Solvable potentials from below for a Hulthén potential with exponential terms

A particle in three dimensions has H = −∇² + V with V = −6/(e^r − 1) − 4e^(−r) + e^(−2r) (ħ²/2m = 1). E₀ < E₁ < … are its levels among s states. Bound the first levels from below, each by its own solvable potential, and enclose the spacing E₁ − E₀.

Bounds are rounded outwards (lower ones down, upper ones up). Percentages and bounds on E₁ − E₀ come from the rounded numbers as printed.

On u = rψ, with u(0) = 0, H acts as −u″ + Vu. Put z = 1 − e^(−r) ∈ (0, 1), so that z′ = 1 − z and V = −6/z + 3 + 2z + z².

By the min–max principle, V ≥ V₀ + C everywhere puts each level at least C above the matching level of V₀. The best V₀ can differ for each n.

Level n = 0. The Hulthén potential V₀ = −31/(5z) has levels eₙ = −(31/5 + (n + 1)²)²/(2n + 2)² while (n + 1)² < 31/5, and a continuum from −31/5. Since
  z(V − V₀ − 87/20) = 1/5 − 27z/20 + 2z² + z³ = (z − 3/10)²(4/5 + z) + (9/5)(z − 4/15)² ≥ 0
min–max gives E₀ ≥ −324/25 + 87/20 = −861/100.

Level n = 1. The Hulthén potential V₀ = −8/z has levels eₙ = −(8 + (n + 1)²)²/(2n + 2)² while (n + 1)² < 8, and a continuum from −8. Since
  z(V − V₀ − 247/32) = 2 − 151z/32 + 2z² + z³ = (z − 3/4)²(7/2 + z) + (1/32)(1 − z) ≥ 0
min–max gives E₁ ≥ −9 + 247/32 = −41/32.

Upper bounds. The eigenvalues of H on any two-dimensional subspace, its Ritz values, lie above E₀ and E₁ in turn. Take φ = z e^(−3r/4) and the orthogonal χ = (z − 2/3)φ. Matrix elements are taken as (g, Hh) = ∫(g′h′ + Vgh). Averaging over the normalized φ², ⟨zⁿ⁺¹⟩/⟨zⁿ⟩ = 2(n + 3)/(2n + 9), so ⟨1/z²⟩ = 35/8, ⟨1/z⟩ = 7/4, ⟨z⟩ = 2/3, ⟨z²⟩ = 16/33, ⟨z³⟩ = 160/429 and ⟨z⁴⟩ = 128/429. Then
  (φ, Hφ) = ⟨1/z² − 19/(2z) + 97/16 + 2z + z²⟩ = 35/8 − 133/8 + 97/16 + 4/3 + 16/33 = −769/176
  (φ, Hχ) = ⟨−2/(3z²) + 25/(3z) − 391/24 + 311z/48 + 4z²/3 + z³⟩ = −35/12 + 175/12 − 391/24 + 311/72 + 64/99 + 160/429 = 1225/1716
  (χ, Hχ) = ⟨4/(9z²) − 62/(9z) + 829/36 − 955z/36 + 1201z²/144 + 2z³/3 + z⁴⟩ = 35/18 − 217/18 + 829/36 − 955/54 + 1201/297 + 320/1287 + 128/429 = −305/1716
  ‖χ‖² = ⟨4/9 − 4z/3 + z²⟩ = 4/9 − 8/9 + 16/33 = 4/99
The Ritz values solve (E + 769/176)(E + 915/208) = 1500625/118976, so E₀ ≤ −10031/2288 − √((17/1144)² + 1500625/118976) < −7.93 and E₁ ≤ −10031/2288 + √((17/1144)² + 1500625/118976) < −0.83.

So −8.61 ≤ E₀ ≤ −7.93 and −1.29 ≤ E₁ ≤ −0.83, which gives 6.64 ≤ E₁ − E₀ ≤ 7.78. Numerically (not certified) the levels are −8.353 and −0.849, so the lower bounds −8.61 and −1.29 miss by 3.4% and 5.9% of the first spacing.